Moment hierarchy for the transverse-field Ising ferromagnet on the hyperoctagon lattice, h = 1.5

Spins 1/2 with Pauli matrices X, Y, Z sit on the infinite hyperoctagon lattice (the cubic three-coordinated net (10,3)-a). Its 3D cell has four sites (A1 to A4), and A3(0,1,0) is A3 shifted by (0,1,0) cells. Each cell's six bonds are equivalent, with J = −1: A1–A2, A1–A3(0,1,0), A1–A4(0,0,−1), A2–A3, A2–A4, A3–A4(1,0,0).
H = Σ J ZᵢZⱼ − h Σ Xᵢ counts each bond once, with h = 1.5. Bound the ground-state energy per site, e.

Bounds and proved ranges are rounded outwards (lower ends down, upper ends up), and a tiny safety margin can shift even round values. Gaps and percentages come from the printed numbers.

Let z be the mean of ⟨ZZ⟩ over the bonds and x that of ⟨X⟩ over the sites. Then e = −1.5 z − 1.5 x. Squares give a first bound. Products are symmetrized, so that anticommuting strings cancel, and a string outside H is bounded by ±1.
Call A1 site 0 and A2, A3(0,1,0), A4(0,0,−1) sites 1 to 3, with T₁ = Z₀Z₁+Z₀Z₂+Z₀Z₃ and T₂ = X₀. For V = −1.41 + 0.33 T₁ + T₂,
  0 ≤ V² = 1.9881 − 0.9306 T₁ − 2.82 T₂ + 0.1089 T₁² + 0.66 T₁T₂ + T₂².
On average T₁ = 3z, T₂ = x, T₁² ≤ 9, T₁T₂ = 0 and T₂² = 1, so −2.7918 z − 2.82 x ≥ −3.9682.
Multiplying by 25/47 gives e ≥ −2.11075 + R, with the remainder R = −0.015 z. Since z ≤ 1, R ≥ −0.015. So e ≥ −2.1258.

Any state bounds e from above. These repeat a unit along the given cell vectors, perhaps with commuting or disjoint gates on top, so that interval arithmetic can evaluate them on the infinite lattice.
optimized unit | repeated by | e ≤
four unentangled spins | (1,0,0) (0,1,0) (0,0,1) | −1.875 + 10⁻⁶
four spins with 6 commuting gates exp(−iθSᶻSᶻ), one a bond, in local axes | (1,0,0) (0,1,0) (0,0,1) | −1.8868
one 16-site cluster | (1,2,1) (1,0,1) (1,0,−1) | −1.8829
one 12-site cluster joined by three 4-site gates | (1,1,2) (1,0,0) (0,1,−1) | −1.8879

The matrix ⟨P†Q⟩ over any list of operators is positive semidefinite in every state. A ground state averaged over symmetries keeps its energy, so entries can be equated under translations and 24 point operations, and many vanish or coincide by spin symmetries and time reversal. Optimizing over the remaining entries, or moments, is a semidefinite program, whose dual certificate is verified in interval arithmetic. The list is centred on A1, with 1 included, and reach is the sum of an operator's sites' distances from the centre, in bonds. For example, with A1, A2, A3(0,1,0), A4(0,0,−1) as sites 0 to 3, the matrix's real part includes
P \ Q | Z₀ | Z₁ | Z₂ | Z₃ | iY₀
Z₀ | 1 | z | z | z | x
Z₁ | z | 1 | ⟨Z₁Z₂⟩ | ⟨Z₁Z₂⟩ | 0
Z₂ | z | ⟨Z₁Z₂⟩ | 1 | ⟨Z₁Z₂⟩ | 0
Z₃ | z | ⟨Z₁Z₂⟩ | ⟨Z₁Z₂⟩ | 1 | 0
iY₀ | x | 0 | 0 | 0 | 1

rung | operators added (how many) | moments | e ≥ | relative gap to −1.8879 | uncertified z, x | seconds
1 | X, Y, Z to reach 1 (12); H's own bond strings to reach 1 (3) | 8 | −1.9838 | 5.1% | 0.70, 0.62 | <0.1
2 | X, Y, Z to reach 4 (138); H's own bond strings to reach 5 (21) | 176 | −1.9215 | 1.8% | 0.72, 0.56 | 0.1
3 | other Pauli strings on bonds to reach 3 (72) | 416 | −1.8948 | 0.37% | 0.71, 0.55 | 0.2
4 | products of spins two steps apart to reach 2 (81) | 802 | −1.8928 | 0.26% | 0.71, 0.55 | 0.8
5 | three-spin products to reach 2 (81) | 1198 | −1.8917 | 0.20% | 0.72, 0.55 | 2
6 | X, Y, Z to reach 5 (243); H's own bond strings to reach 7 (45); other Pauli strings on bonds to reach 5 (168); products of spins two steps apart to reach 4 (216); three-spin products to reach 5 (324) | 6952 | −1.8896 | 0.090% | 0.72, 0.54 | 93
Three-spin products live on connected triples.

Starting from rung 5's −1.8917, each group of operators is either dropped or extended by one shell, and the extensions' gains were used to choose rung 6:
operators | e ≥ if dropped | next reach (how many) | moments | e ≥ if extended
X, Y, Z | −1.8981 | 5 (243) | 1913 | −1.8908
H's own bond strings | −1.8917 | 7 (45) | 1418 | −1.8917
other Pauli strings on bonds | −1.8932 | 5 (168) | 1921 | −1.8910
products of spins two steps apart | −1.8924 | 4 (216) | 2188 | −1.8910
three-spin products | −1.8928 | 3 (243) | 1646 | −1.8908
Dropping X, Y, Z costs most, 0.0064 or 168% of that rung's gap. Adding other Pauli strings on bonds gained 0.0267 at first, but only 0.0015 of that is lost by dropping them now.

Rung 6 raises the −2.1258 worked out above to −1.8896, with a separate certificate that isn't printed. So −1.8896 ≤ e ≤ −1.8879. Quantum Monte Carlo on 864 sites at temperature 1/10 gives an uncertified −1.8881 ± 0.0003. Minimizing and maximizing a mean under rung 5 and e ≤ −1.8879 bounds it too.
symmetry-averaged mean | rung 6, uncertified | best trial state | proved range
z | 0.718 | 0.722 | 0.655 to 0.770
x | 0.542 | 0.536 | 0.489 to 0.604
ZZ on A1–A3 (2 steps) | 0.694 | not run | 0.617 to 0.755
ZZ on A1–A3(−1,0,0) (3 steps) | 0.690 | not run | 0.605 to 0.753
ZZ on A1–A1(0,1,0) (3 steps) | 0.690 | not run | 0.605 to 0.753
ZZ on A1–A2(1,0,0) (4 steps) | 0.689 | not run | 0.603 to 0.753
ZZ on A1–A1(1,1,0) (4 steps) | 0.689 | not run | not run

At other values of h, rung 5 and a state with commuting gates, its repeating unit and angles chosen afresh for each row, give these bounds, beside the rung's uncertified means:
h | e ≥ | e ≤ | relative gap | z | x | ZZ on A1–A3
0 | −1.5001 | −1.4999 | 0.013% | 1.00 | 0.00 | 1.00
0.5 | −1.5419 | −1.5418 | 0.0065% | 0.97 | 0.17 | 0.97
1 | −1.6698 | −1.6689 | 0.054% | 0.88 | 0.35 | 0.88
2 | −2.2212 | −2.2052 | 0.73% | 0.45 | 0.78 | 0.36
2.5 | −2.6567 | −2.6407 | 0.61% | 0.23 | 0.93 | 0.09
3.5 | −3.6090 | −3.6035 | 0.15% | 0.15 | 0.97 | 0.03